Barta's bound for the XXZ model on a ring of 3 diamonds

For 9 spins 1/2, H = Σ (−SᵢˣSⱼˣ − SᵢʸSⱼʸ + SᵢᶻSⱼᶻ) over 15 bonds: 1–2, 1–3, 1–8, 1–9, 2–3, 2–4, 3–4, 4–5, 4–6, 5–6, 5–7, 6–7, 7–8, 7–9, 8–9. Bound the lowest energy E with total Sᶻ = 1/2, and the step from E to the lowest energy with Sᶻ = 3/2.

Bounds are rounded outwards (lower ones down, upper ones up) unless marked “about”. Errors and the step's range come from the printed bounds.

Every exchange element is −1/2, though the graph has odd loops, so E ≥ min Hψ/ψ for any ψ > 0 on the 126 configurations with 4 spins down. If a counts antiparallel bonds, ψ = 1 has Hψ/ψ = 3.75 − a. As a is at most 11 and averages 15×2×4×5/(9×8) = 25/3, −7.25 ≤ E ≤ −4.583.

Take ψ = tᵃ with t = 1.41. Exchanging an antiparallel bond's spins adds −½t^(the change in a) to the diagonal energy. The worst configuration at each a:
a | configurations | down spins of the worst | Hψ/ψ
11 | 6 | {1,2,4,7} | −1.75 − ½(1 + 4t⁻¹ + 6t⁻³) ≥ −4.739
10 | 24 | {1,2,5,7} | −1.25 − ½(2t + 2 + 6t⁻¹) ≥ −5.788
9 | 36 | {1,2,5,8} | −0.75 − ½(4t + 3 + 2t⁻¹) ≥ −5.780
8 | 33 | {1,4,5,6} | −0.25 − ½(2t³ + 2t + 2t⁻¹ + 2t⁻³) ≥ −5.530
7 | 12 | {1,2,3,5} | 0.25 − ½(2t³ + 3t + 1 + t⁻³) ≥ −5.347
5 | 12 | {2,3,4,5} | 1.25 − ½(4t³ + 1) ≥ −4.857
4 | 3 | {1,2,3,4} | 1.75 − ½(4t³) ≥ −3.857
So E ≥ −5.788. Raising t worsens the row a = 9, and lowering it a = 10. Numerically, those values of a hold 34% and 38% of the true state's weight.

For comparison, H is half the sum of the stars of 3 and 4 bonds around every site, with the minima −(3 + 2)/4 and −(4 + 2)/4, so E ≥ ½(−6×1.25 − 3×1.5) = −6.

The eigenvector certifies −5.33592 ≤ E ≤ −5.33591. Barta's and Rayleigh's bounds, each optimized, with parameters counted after symmetry and errors relative to that upper end:
  tᵃ (1 parameter): −5.786 (8.4%) and −5.280 (1.0%)
  a factor per bond and site (3 parameters): −5.699 (6.8%) and −5.307 (0.54%)
  + pairs at distance 2 (4 parameters): −5.377 (0.77%) and −5.33526 (0.012%)
  + all pairs (4 parameters): −5.377 (0.77%) and −5.33526 (0.012%)
Rayleigh's best t is about 1.359, and at its unrounded value Barta's bound is about −5.82.

With 3 spins down, such functions give [−4.585, −4.5269]. So by them alone the step lies between −4.585 + 5.33526 = 0.75026 and −4.5269 + 5.377 = 0.8501. That sector's eigenvector certifies [−4.53010, −4.53009], and the two eigenvectors narrow the difference to [0.80581, 0.80583].